Ground state of a quantum tree with six Dirichlet ends

The wires are AB, AC, CD, CE, CF, DG, GH, HI, HJ, JK, KL, LM, AO, DO, GO, JO, KO, LO of length 1. On each, the Hamiltonian is −d²/dx². At an end marked O, ψ = 0. At the vertices A to M, ψ is continuous and its outgoing slopes add up to zero. Bound the lowest level λ₁.

Bounds are rounded outwards (lower ones down, upper ones up), and the tabulated energies are rounded up. Gaps come from the printed bounds.

The total length is 18, and cutting AB, CE, CF, HI or LM would isolate a part from O, so rearrangement onto an interval with one free end gives λ₁ ≥ π²/1296 ≥ 0.00761.

The torsion function w solves −w″ = 1. Its vertex values, named after the vertices, obey Σ(own − neighbour's)/ℓ = Σℓ/2, summed over a vertex's wires, of lengths ℓ:

6A − 2B − 2C = 3
−2A + 2B = 1
−A + 4C − D − E − F = 2
−2C + 6D − 2G = 3
−2C + 2E = 1
−2C + 2F = 1
−2D + 6G − 2H = 3
−2G + 6H − 2I − 2J = 3
−2H + 2I = 1
−2H + 6J − 2K = 3
−2J + 6K − 2L = 3
−2K + 6L − 2M = 3
−2L + 2M = 1

So (A, B, C, D, E, F, G, H, I, J, K, L, M) = (1896, 2183, 2644, 1670, 2931, 2931, 1505, 1984, 2271, 1315, 1100, 1124, 1411)/574.

wire | ℓ | w, with x from the first end | maximum | ∫w | ∫w²
AB | 1 | 948/287 + x − x²/2 | 3.803 at B | 3.6365 | 13.25
AC | 1 | 948/287 + 1035x/574 − x²/2 | 4.606 at C | 4.0380 | 16.45
CD | 1 | 1322/287 − 687x/574 − x²/2 | 4.606 at C | 3.8412 | 15.00
CE | 1 | 1322/287 + x − x²/2 | 5.106 at E | 4.9396 | 24.42
CF | 1 | 1322/287 + x − x²/2 | 5.106 at F | 4.9396 | 24.42
DG | 1 | 835/287 + 61x/287 − x²/2 | 2.932 at x = 61/287 | 2.8490 | 8.13
GH | 1 | 215/82 + 383x/287 − x²/2 | 3.456 at H | 3.1225 | 9.81
HI | 1 | 992/287 + x − x²/2 | 3.956 at I | 3.7898 | 14.38
HJ | 1 | 992/287 − 191x/287 − x²/2 | 3.456 at H | 2.9570 | 8.86
JK | 1 | 1315/574 + 36x/287 − x²/2 | 2.299 at x = 36/287 | 2.1870 | 4.80
KL | 1 | 550/287 + 311x/574 − x²/2 | 2.063 at x = 311/574 | 2.0206 | 4.08
LM | 1 | 562/287 + x − x²/2 | 2.458 at M | 2.2915 | 5.27
AO | 1 | 948/287 − 1609x/574 − x²/2 | 3.303 at A | 1.7349 | 3.92
DO | 1 | 835/287 − 1383x/574 − x²/2 | 2.909 at D | 1.5380 | 3.07
GO | 1 | 215/82 − 87x/41 − x²/2 | 2.622 at G | 1.3943 | 2.52
JO | 1 | 1315/574 − 514x/287 − x²/2 | 2.291 at J | 1.2288 | 1.95
KO | 1 | 550/287 − 813x/574 − x²/2 | 1.916 at K | 1.0415 | 1.39
LO | 1 | 562/287 − 837x/574 − x²/2 | 1.958 at L | 1.0624 | 1.45

For a positive function, the least value of −w″/w is a lower bound (Barta), so λ₁ ≥ 1/max w ≥ 0.1958. As a trial state, w gives λ₁ ≤ ∫w/∫w² ≈ 48.612/163.17, at most 0.2980.

A bound on λ₂ comes from the trace of the Green function. Between vertices it is the inverse R of the conductance matrix, and 287R has the lower triangle

A: 208
B: 208 495
C: 129 129 258
D: 50 50 100 150
E: 129 129 258 100 545
F: 129 129 258 100 258 545
G: 21 21 42 63 42 42 147
H: 13 13 26 39 26 26 91 234
I: 13 13 26 39 26 26 91 234 521
J: 5 5 10 15 10 10 35 90 90 145
K: 2 2 4 6 4 4 14 36 36 58 138
L: 1 1 2 3 2 2 7 18 18 29 69 178
M: 1 1 2 3 2 2 7 18 18 29 69 178 465

Setting ψ = 0 at all vertices lowers no level, and reduces Σ1/λₙ by T = Σℓ(Rᵤᵤ + Rᵤᵥ + Rᵥᵥ)/3 = (911 + 595 + 508 + 1061 + 1061 + 360 + 472 + 989 + 469 + 341 + 385 + 821 + 208 + 150 + 147 + 145 + 138 + 178)/861 = 1277/123. It leaves the lowest levels π² and π². So 1/λ₁ ≤ T + 1/π², or λ₁ ≥ 0.09538, and 1/λ₂ ≤ T + 2/π² − 1/0.2980, or λ₂ ≥ 0.138. That fails to clear 0.2980.

Grounding one more vertex (ψ = 0 there) gives a lowest level of at most λ₂. The new torsion function peaks at 15/4 for A, 4.115 for B, 3.492 for C, 16/5 for D, 3.713 for E, 3.713 for F, 61/14 for G, 85/18 for H, 4.909 for I, 4.948 for J, 5.051 for K, 5.084 for L and 5.096 for M. With D grounded it has A = 7/3, B = 17/6, C = 8/3, E = 19/6, F = 19/6, G = 7/5, H = 27/10, I = 16/5, J = 2, K = 9/5, L = 19/10, M = 12/5 and peaks at I, so Barta gives λ₂ ≥ 0.312.

With more digits, the energy of w is 48.61237/163.1681 ≈ 0.297928, and its variance is 18/163.1681 − 0.297928² ≈ 0.021555. Temple's bound is 0.297928 − 0.021555/(0.312 − 0.297928), which leaves nothing. Each further step solves −v″ = w and replaces w by v. The table gives its energy and variance, and Temple's bound both with λ₂ ≥ 0.312 and with λ₂ ≥ 0.45, which an exact count of levels proves.

step | upper | variance | lower, with 0.312 | with 0.45 | smaller gap/upper | time so far
1 | 0.2980 | 0.021555 | no bound | 0.1561 | 48% | <1 ms
2 | 0.2743 | 0.002136 | 0.2176 | 0.2621 | 4.4% | 4 ms
3 | 0.26755 | 0.000654 | 0.2528 | 0.2639 | 1.4% | 6 ms
4 | 0.26533 | 0.00022 | 0.2606 | 0.2641 | 0.46% | 9 ms

With the bound on λ₂ at 1.70 times the last energy, this converges slowly. On a wire of length ℓ, a solution of energy k² is fixed by its end values, which allows an exact count. The number of levels below k² is Σ⌊kℓ/π⌋ plus the number of negative Gaussian pivots of the vertex matrix with diagonal Σ cot kℓ and off-diagonals −1/sin kℓ.

Here every kℓ is below π, so only the pivots count.

k | pivots, A to M | count
0.5139 | 5.31, 0.993, 5.70, 4.59, 0.930, 0.169, 2.07, 3.32, 0.524, 1.09, 1.53, 2.62, 0.190 | 0
0.514 | 5.31, 0.993, 5.70, 4.59, 0.930, 0.168, 2.06, 3.31, 0.520, 1.05, 1.38, 2.31, −0.020 | 1

The count alone gives 0.26409 ≤ λ₁ ≤ 0.26420. The iteration's best lower bound is sharper, so in all 0.2641 ≤ λ₁ ≤ 0.26420.